Bazley's matrices for the lowest S state of two particles of masses 2 and 1 around a charge 4

In the continuum, with a fixed nucleus, in units of 1/4 bohr and 16 hartree,
H = p₁²/4 + p₂²/2 − 1/r₁ − 1/r₂ + 1/(4r₁₂).
Bound E, the bottom of the spectrum with L = 0 and even parity.

Final and intermediate bounds are rounded outwards (lower ones down, upper ones up). Gaps come from the printed bounds.

1. No repulsion. The lowest S levels Eₖ are −3/2 (1s1s), −9/8 (1s2s), −19/18 (1s3s) and −33/32 (1s4s), with the continuum at −1, so E ≥ −1.5. The radial functions, before normalizing, are
1s of particle 1: e^(−2r); 1s of particle 2: e^(−r); 2s of particle 2: (2 − r)e^(−r/2); 3s of particle 2: (27 − 18r + 2r²)e^(−r/3).

2. The matrix B of r₁₂. With x < y the two radii, r₁₂'s Legendre series contains (x²/(3y) + y)P₀. Call the radial integrals Dₖ. For example, particle 1's 1s cloud, spherically averaged, lies at a mean distance r + 1/(4r) − (1/(4r) + 1/4)e^(−4r) from a point at radius r.
B₁₁ = D₀ = 185/108
B₁₂ = D₀ ≈ −0.518977
B₂₂ = D₀ = 6.05816
B₁₃ = D₀ ≈ −0.223351
B₂₃ = D₀ ≈ −1.83543
B₃₃ = D₀ ≈ 13.5265

3. Projecting the repulsion. On any span of these states, 1/(4r₁₂) ≥ B⁻¹/4 by Cauchy–Schwarz, while states outside it keep at least the next bare level. With 1s1s alone, B₁₁ ≤ 1.7130 gives E ≥ min(−3/2 + 1/(4·1.7130), −9/8) = −4639/3426 ≥ −1.3541.
For more states, let M = 4B + diag(1/(Eₖ − e)). By Sylvester's law of inertia, the projected operator has as many levels below e as there are Eₖ < e, less the number of M's negative pivots. Each M below comes from the rounded B, and its pivots have the same signs with the exact B.
With 1s2s added, at e = −1.3509, above one bare level, M ≈ [0.14494, −2.075908; −2.075908, 28.65938] has pivots 0.14, −1.07. So E ≥ −1.3509.
With 1s3s added, at e = −1.3500, above one bare level, M ≈ [0.18519, −2.075908, −0.893404; −2.075908, 28.67708, −7.34172; −0.893404, −7.34172, 57.5022] has pivots 0.19, 5.41, −2.52. So E ≥ −1.3500.
Likewise, at e = −1.0809, above two bare levels, M ≈ [4.46579, −2.075908, −0.893404; −2.075908, 1.55690, −7.34172; −0.893404, −7.34172, 93.5624] has pivots 4.47, 0.59, −8.27, so the second S level is at least −1.0809.

4. A trial state. Couple the orbitals e^(−7r) (s) and e^(−3r) (s), which have ⟨p²⟩ = 49 and 9, and ⟨1/r⟩ = 7 and 3.
The first has the potential 1/r − (1/r + 7)e^(−14r), which over the second's radial density 108r²e^(−6r) gives F⁰ = 3 − 0.27 − 0.189 = 2.541.
Multiplying the exponents by t gives ⟨H⟩ ≤ 16.75t² − 9.36475t, whose minimum at t ≈ 0.2795 proves E ≤ −1.3089.

Result: −1.35 ≤ E ≤ −1.3089. Relative to the trial energy's rise above step 1, 0.1911, the gaps are 23.7% (one state), 22.0% (two states) and 21.5% (three states). A large basis gives −1.3120 (uncertified), 0.038 above the lower bound and 0.0031 below the upper. Removing the outer particle within this sector takes between 4.94 and 5.6 hartrees.